A band-filling lower bound for the Hubbard model on the two-leg ladder at n = 1/2

Spin-½ electrons move on an infinite one-dimensional lattice with sites A and B in each cell. Each cell's bonds, with the far end's cell offset in brackets, are of two types:
  α (legs): A–A(1), B–B(1)
  β (rungs): A–B
Each site has three bonds.

  H = −Σ_bonds t T_ij + Σ_sites U d_i,

with T_ij = Σ_σ (c†_iσ c_jσ + h.c.), n_i = n_i↑ + n_i↓ and d_i = n_i↑ n_i↓. Here t = 1 and U = 2. There are n = 1/2 electrons per site, or 1 per cell, and e is the ground-state energy per site. How well does Pauli's principle for the Hubbard operators bound e?

Bounds are rounded outwards (lower ones down, upper ones up). Gaps and percentages come from the printed numbers.

All sites are equivalent, so a ground state averaged over lattice symmetries and spin rotations has ⟨n_iσ⟩ = 1/4. Split c_σ into ξ_σ = c_σ(1 − n_−σ) and η_σ = c_σ n_−σ. Their mean anticommutators are 3/4 and 1/4, with no cross term. On a site Σ_σ η†η = 2d and ξ†η = 0, so for any μ and λ, H − μN is a quadratic form in (ξ, η). Each level ε of the hopping matrix gives it the block [[ε − μ, ε − λ], [ε − λ, ε − μ + 1]]. Since 0 ≤ A†A ≤ {A, A†} for any sum A of these operators, the matching block of occupations lies between 0 and diag(3/4, 1/4). Its least energy f is the sum of the negative eigenvalues of that diagonal matrix times the form's block. They solve E² − τE + D = 0, with τ the product's trace and D its determinant. With both spins,
  e ≥ 0.5μ + 2 avg f(ε),
where avg is the mean over the levels.

At wave number k the levels solve ε² + (4 cos k)ε + 1 + 2 cos 2k = 0. Let w sum the products of t over the walks of j steps from A to each site. By j:
    1: 1 on A(−1), B, A(1). Σw² = 3.
    2: 3 on A; 2 on B(−1), B(1); 1 on A(−2), A(2). Σw² = 19.
    3: 7 on B; 6 on A(−1), A(1); 3 on B(−2), B(2); 1 on A(−3), A(3). Σw² = 141.
    4: 19 on A; 16 on B(−1), B(1); 10 on A(−2), A(2); 4 on B(−3), B(3); 1 on A(−4), A(4). Σw² = 1107.
    5: 51 on B; 45 on A(−1), A(1); 30 on B(−2), B(2); 15 on A(−3), A(3); 5 on B(−4), B(4); 1 on A(−5), A(5). Σw² = 8953.
    6: 141 on A; 126 on B(−1), B(1); 90 on A(−2), A(2); 50 on B(−3), B(3); 21 on A(−4), A(4); 6 on B(−5), B(5); 1 on A(−6), A(6). Σw² = 73789.
The moment M_j = avg ε^j is (−1)^j w at the start, and M_2j = Σw². So M_2 = 3, M_4 = 19, M_6 = 141 and M_8 = 1107, and odd ones vanish.

A site's |t| add up to 3, so x = ε/3 lies in [−1, 1], and any polynomial p(x) ≤ f there gives a bound. It suffices that p ≤ 0, p ≤ τ and p² − τp + D ≥ 0, which exact root isolation confirms. The mean of x^j is M_j/3^j.
  μ = −0.8, λ = −1.3: τ = ε + 1.05, D = −0.046875, p = −1.074x² + 0.748x − 0.153, and −0.4 + 2(−0.153 − 1.074 × 1/3) gives e ≥ −1.4220.
  μ = −1.4, λ = −1.9: τ = ε + 1.65, D = −0.046875, p = −0.364x⁴ + 0.673x³ − 0.365x² + 0.067x − 0.029, and −0.7 + 2(−0.029 − 0.365 × 1/3 − 0.364 × 19/81) gives e ≥ −1.1721.
  μ = −1.2, λ = −1.6: τ = ε + 1.45, D = 0.0375ε + 0.015, p = 0.892x⁶ − 0.611x⁵ − 1.43x⁴ + 1.463x³ − 0.265x² − 0.046x − 0.004, and −0.6 + 2(−0.004 − 0.265 × 1/3 − 1.43 × 19/81 + 0.892 × 47/243) gives e ≥ −1.1105.
For the last, with each entry rounded from its exact value:
ε | τ | D | roots | f | p
−3 | −1.550 | −0.098 | −1.611, 0.061 | −1.611 | −1.613
−2.25 | −0.800 | −0.069 | −0.879, 0.079 | −0.879 | −0.884
−1.5 | −0.050 | −0.041 | −0.230, 0.180 | −0.230 | −0.286
−0.75 | 0.700 | −0.013 | −0.018, 0.718 | −0.018 | −0.037
0 | 1.450 | 0.015 | 0.010, 1.440 | 0 | −0.004
0.75 | 2.200 | 0.043 | 0.020, 2.180 | 0 | −0.015
1.5 | 2.950 | 0.071 | 0.024, 2.926 | 0 | −0.005
2.25 | 3.700 | 0.099 | 0.027, 3.673 | 0 | −0.009
3 | 4.450 | 0.128 | 0.029, 4.421 | 0 | −0.001

Upper bounds come from trial states. Uncorrelated sites, filled at random so as to minimize just the on-site terms, have energy 0. A Hartree–Fock state with no appreciable local spins and about equal densities on all sites gives e ≤ −1.0116. Matrix-product states of bond dimension 16, 40 and 100 give e ≤ −1.0283, −1.0365 and −1.0382. A gap is the distance from a lower bound to −1.0382, relative to the energy 1.0382 gained over the uncorrelated sites.

Higher degrees use longer walks:
highest degree allowed | μ | λ | lower bound | gap | seconds
2 | −0.8 | −1.3 | −1.4220 | 37% | 0.2
4 | −1.4 | −1.9 | −1.1721 | 13% | 0.1
6 | −1.2 | −1.6 | −1.1105 | 7.0% | 0.1
8 | −1.07 | −1.46 | −1.0912 | 5.1% | 0.1
12 | −1.09 | −1.47 | −1.0788 | 3.9% | 0.2
16 | −1.05 | −1.4 | −1.0754 | 3.6% | 0.3
24 | −1.05 | −1.39 | −1.0745 | 3.5% | 0.5

Bounding the two parts of H separately gives −1.1430 for the free band (at degree 24) and 0 for the on-site term, a gap of 10%. The table's last row closes 65% of that. With λ = μ, so that no multiple of ξ†η = 0 is added to H − μ Σ c†c, degree 24 gives −1.1177 in place of −1.0745.

Anderson's bound instead spreads one cell of H − μN over equivalent terms of an operator h on the sites A0 B0 A1 B1 A2 B2, numbered from 1, and takes its lowest level over all particle numbers. Sites are named by position, so B1 is site B of cell 1. The best weights, at μ = −0.71, round to
  h = −2(T_13 + T_24 + T_35 + T_46)/4 − 0.38(T_12 + T_56)/2 − 0.62 T_34 + 1.06(d_1 + d_2 + d_5 + d_6)/4 + 2.94(d_3 + d_4)/2 + 0.63(n_1 + n_2 + n_5 + n_6)/4 + 0.79(n_3 + n_4)/2.
With 0, 1, 2, … electrons the lowest levels are about 0.00, −0.84, −1.520, −1.523, −1.518, −1.41, −1.29, −0.78, −0.21, 0.71, 1.82, 4.12, 6.84. The proved minimum gives e ≥ [−1.5226 − 0.71]/2 = −1.1163. A separate certificate, not shown, has less rounded coefficients, and its own minimum over all particle numbers gives −1.1162.
Below, n varies, and new upper bounds are from mean-field states.
n | separate parts | degree 24 | cluster | upper bound
1/4 | −0.7021 | −0.6911 | −0.7286 | −0.6689
1/2 | −1.1430 | −1.0745 | −1.1162 | −1.0382
3/4 | −1.3608 | −1.1866 | −1.2384 | −1.0719
1 | −1.4434 | −1.0722 | −1.2244 | −0.9497
The cluster never beats the degree-24 bound here.

Result: −1.0745 ≤ e ≤ −1.0382, a gap of 3.5%. The lower bound comes from band filling at degree 24, by a separate certificate that is not shown. The best mean-field energy found, −1.0116, is too high by 0.0266 to 0.0629.